Weighted clusters for the spin-1/2 Heisenberg model on the bond-decorated tungsten carbide net

Spins 1/2 sit on the infinite tungsten carbide net with an extra site on every bond. Its 3D cell has eight sites (A1, A2, B1 to B6), and B5(0,1,1) is B5 shifted by (0,1,1) cells. Each cell's twelve bonds are equivalent, with J = 1: A1–B1, A1–B2, A1–B3, A1–B4, A1–B5(0,1,1), A1–B6(−1,0,0), A2–B1, A2–B2(0,0,−1), A2–B3(1,0,−1), A2–B4(0,−1,0), A2–B5, A2–B6.
H = Σ J Sᵢ·Sⱼ counts each bond once, with ħ = 1. Bound the ground-state energy per site, e.

Bounds are rounded outwards (lower ones down, upper ones up), and a tiny safety margin can shift even round values. Gaps and percentages come from the printed numbers.

Let c be the mean of ⟨S·S⟩ over the bonds. Then e = 1.5 c. Adding angular momenta shows 6c ≥ −2 on a six-arm star (A1, B1, B2, B3, B4, B6(−1,0,0), B5(0,1,1)). Multiplying by 0.25 gives e ≥ −0.5000.

Any state bounds e from above. These repeat a unit along the given cell vectors, perhaps with commuting or disjoint gates on top, so that interval arithmetic can evaluate them on the infinite lattice.
optimized unit | repeated by | e ≤
eight unentangled spins | (1,0,0) (0,1,0) (0,0,1) | −0.375 + 10⁻⁶
eight spins with 12 commuting gates exp(−iθSᶻSᶻ), one a bond, in local axes | (1,0,0) (0,1,0) (0,0,1) | −0.4801
one 16-site cluster | (1,1,−1) (1,0,0) (0,1,1) | −0.4517
one 16-site cluster joined by four 4-site gates | (1,1,−1) (1,0,0) (0,1,1) | −0.4850

For Anderson's cluster bound, spread one cell's total coupling, 12 for c, over the matching terms in a cluster, to make an operator W. Averaged over its symmetry copies, ⟨W⟩ = 8e in the ground state, so e ≥ λ/8 for its lowest eigenvalue λ. The weights can be tuned, and other terms added with weights that cancel over equivalent places, since neither changes that average. These are six of 50 clusters tried with tuned weights, each the best trade-off of bound and simplicity in its size range, except V, picked as a weaker contrast:
I, A1 with four of its six neighbours: A1, B3, B5(0,1,1), B4, B6(−1,0,0)
II, A1 with its six neighbours: A1, B1, B2, B3, B4, B6(−1,0,0), B5(0,1,1)
III, A1 with its six neighbours and four further sites: A1, B1, B4, B6(−1,0,0), B2, B3, B5(0,1,1), A2(−1,0,0), A2(0,1,0), A2(−1,0,1), A2(0,1,1)
IV, B1 with its two neighbours and ten further sites: B1, A1, A2, B2, B2(0,0,−1), B4, B6, B4(0,−1,0), B6(−1,0,0), B3, B5, B3(1,0,−1), B5(0,1,1)
V, A1 with its six neighbours and six further sites: A1, B1, B2, B3, B4, B6(−1,0,0), B5(0,1,1), A2, A2(−1,0,0), A2(0,1,0), A2(0,0,1), A2(−1,0,1), A2(0,1,1)
VI, B1 with its two neighbours and twelve further sites: B1, A1, A2, B2, B2(0,0,−1), A1(0,0,−1), A2(0,0,1), B4, B6, B4(0,−1,0), B6(−1,0,0), B3, B5, B3(1,0,−1), B5(0,1,1)

The table has certified lower bounds on e, with the number of free weights in brackets. The gap is from a row's best bound to the best trial state's energy, relative to that energy's magnitude, 0.4850.
cluster | sites | bonds | equal weights | tuned weights | added pair terms | added four-site terms | gap | seconds
I | 5 | 4 | −0.5626 | none free | none free | none free | 16% | <0.1
II | 7 | 6 | −0.5001 | none free | none free | none free | 3.1% | <0.1
III | 11 | 10 | −0.6589 | −0.5001 (2) | −0.5001 (7) | −0.5001 (87) | 3.1% | 0.6
IV | 13 | 12 | −0.4979 | −0.4972 (3) | −0.4897 (9) | not run | 0.97% | 0.6
V | 13 | 12 | −0.6801 | −0.4999 (1) | none free | none free | 3.1% | 0.5
VI | 15 | 14 | −0.5521 | −0.4971 (4) | −0.4893 (16) | not run | 0.89% | 11
On VI, tuned weights close 82% of the gap from −0.5521 and added pair terms 12%.

Number the sites of II from 1 to 7. Equal weights put 2 for c on 1–2, 1–3, 1–4, 1–5, 1–6, 1–7. For total Sᶻ = 1/2, 3/2, 5/2, 7/2, W's lowest levels are −4.0000, −4.0000, −4.0000, 3.0000. Interval Cholesky factorization proves W ≥ −4.0001, so e ≥ −0.5001.

The best lower bound is the table's entry for VI with added pair terms, whose certificate isn't printed. So −0.4893 ≤ e ≤ −0.4850, which is 0.1100 to 0.1143 below the unentangled state's −0.375. Quantum Monte Carlo on 1728 sites at temperature 1/40 gives an uncertified −0.4859 ± 0.0001, 79% of the way from the lower bound to the upper.